Local energies of the spin-(1, ½) Ising two-leg ladder with a field along x

Each cell n ∈ ℤ has spins aₙ and bₙ of lengths 1 and ½ (ħ = 1), and

H = Σₙ [aᶻₙaᶻₙ₊₁ + bᶻₙbᶻₙ₊₁ − aᶻₙbᶻₙ − aˣₙ − bˣₙ].

Bound the ground-state energy per cell, e, by Barta's inequality with Jastrow functions.

Bounds are rounded outwards (lower ones down, upper ones and ⟨H⟩ up), but a fraction's decimal after ≈ is rounded to the nearest. Gaps come from the printed bounds.

No off-diagonal element in the z basis is positive. The ground state is then nonnegative, so for any ψ > 0, e is an average of the local energy Hψ/ψ per cell over configurations, and at least its minimum. For spins of length s and z component m, put ψ = φ Π √binomial(2s, s + m). A step from m to m ± 1 then contributes s ∓ m in place of a square root. A pattern lists the sites in the order a₁, b₁, a₂, … and repeats. In patterns, +, 0 and − are m = 1, 0 and −1.

For φ = 1 the local energy is −0.75 on +↑, 0.25 on +↓, −1.25 on 0↑, −1.5 on +↑0↑, −2 on +↑0↓, −2.25 on +↑−↑ and −3.25 on +↑−↓, and a search of all patterns finds nothing lower than −3.25.

For φ = Πₙ u^((aᶻₙ)²), lowering aᶻₙ multiplies φ by u^(−2aᶻₙ + 1); lowering bᶻₙ, by 1 (with the values before the move).

pattern | local energy | at u = 2
+↑ | 0.25 − u⁻¹ | −0.2500
+↓ | 1.25 − u⁻¹ | 0.7500
0↑ | −0.25 − u | −2.2500
+↑0↑ | −0.5 − 0.5(u⁻¹ + u) | −1.7500
+↑−↓ | −2.25 − u⁻¹ | −2.7500
0↑0↓ | −0.75 − u | −2.7500

Each piece of the local energy depends on at most three consecutive spins, so a configuration is a path through overlapping words, and the lowest is a cycle. The table shows a few, including the lowest from a search of them all, the pattern +↑−↓, so e ≥ −2.75.

For φ = Πₙ u^((aᶻₙ)²) v^(2 aᶻₙbᶻₙ) w^(2 bᶻₙaᶻₙ₊₁), lowering aᶻₙ multiplies φ by u^(−2aᶻₙ + 1) v^(−2bᶻₙ) w^(−2bᶻₙ₋₁); lowering bᶻₙ, by v^(−2aᶻₙ) w^(−2aᶻₙ₊₁).

pattern | local energy | at u = 5/3, v = 7/6, w = 7/8
+↑ | 0.75 − u⁻¹v⁻¹w⁻¹ − 0.5v⁻²w⁻² | −0.3176
+↓ | 1.75 − u⁻¹vw − 0.5v²w² | 0.6164
0↑ | −0.25 − 0.5(uv⁻¹w⁻¹ + uvw) | −1.9170
+↑+↓ | 0.75 − 0.5(u⁻¹v⁻¹w + u⁻¹vw⁻¹) − 0.25(v⁻²w⁻² + v²w²) | −0.3754
+↑−↓ | −1.75 − u⁻¹v⁻¹w − 0.5v⁻²w² | −2.4813
+↓−↑ | −0.75 − u⁻¹vw⁻¹ − 0.5v²w⁻² | −2.4389
0↑0↓ | −0.75 − 0.5(uv⁻¹w + uvw⁻¹) | −2.4861

With words of three spins, the search finds no cycle below the pattern 0↑0↓, so e ≥ −179/72 ≈ −2.4861.

A matrix-product state of bond dimension 16 gives e ≤ −2.0788. Each row below optimizes one factor for every product of z components of its type and of even degree. Distances count places in the order above. The factors printed above were simplified, so a row of the same type can do better. A gap is the distance to −2.0788 as a fraction of |e| ≈ 2.0788.

products | factors | e ≥ | gap | some lowest patterns | ⟨H⟩ in ψ | time
one site | 1 | −2.75 | 32% | +↑−↓, 0↑0↓ | −1.29999 | 0.01 s
pairs, distance ≤ 1 | 3 | −2.475 | 19% | +↑−↓, +↓−↑, 0↑0↓ | −1.488 | 0.01 s
pairs, distance ≤ 2 | 5 | −2.139 | 2.9% | +↑−↓, +↓−↑, 0↑0↓ | −1.870 | 0.02 s
pairs, distance ≤ 3 | 7 | −2.131 | 2.5% | +↑−↓, +↓−↑, +↓−↓ | −1.912 | 0.06 s
pairs, distance ≤ 4 | 9 | −2.123 | 2.1% | +↑−↓, +↓−↑, +↑0↓+↑−↓0↑−↓ | −1.942 | 0.08 s
pairs, distance ≤ 5 | 11 | −2.121 | 2.0% | +↑−↓, +↓−↑, +↑−↓0↑0↓ | not computed | 0.6 s
degree ≤ 4, distance ≤ 2 | 9 | −2.111 | 1.5% | +↑−↓, 0↑0↓, 0↑−↓ | −1.942 | 0.05 s
degree ≤ 4, distance ≤ 3 | 19 | −2.100 | 1.0% | +↑, 0↓, +↑+↓ | −1.982 | 0.2 s

So local energies and that state give −2.100 ≤ e ≤ −2.0788. The lower bound comes from the optimized factors of the row “degree ≤ 4, distance ≤ 3”, by a separate certificate that is not printed. For comparison, locally translation-invariant density matrices on five spins give e ≥ −2.0837 (0.2 s), a gap of 0.0049, which is 4.3 times narrower than the 0.0212 of local energies. Altogether, with those density matrices, −2.0837 ≤ e ≤ −2.0788.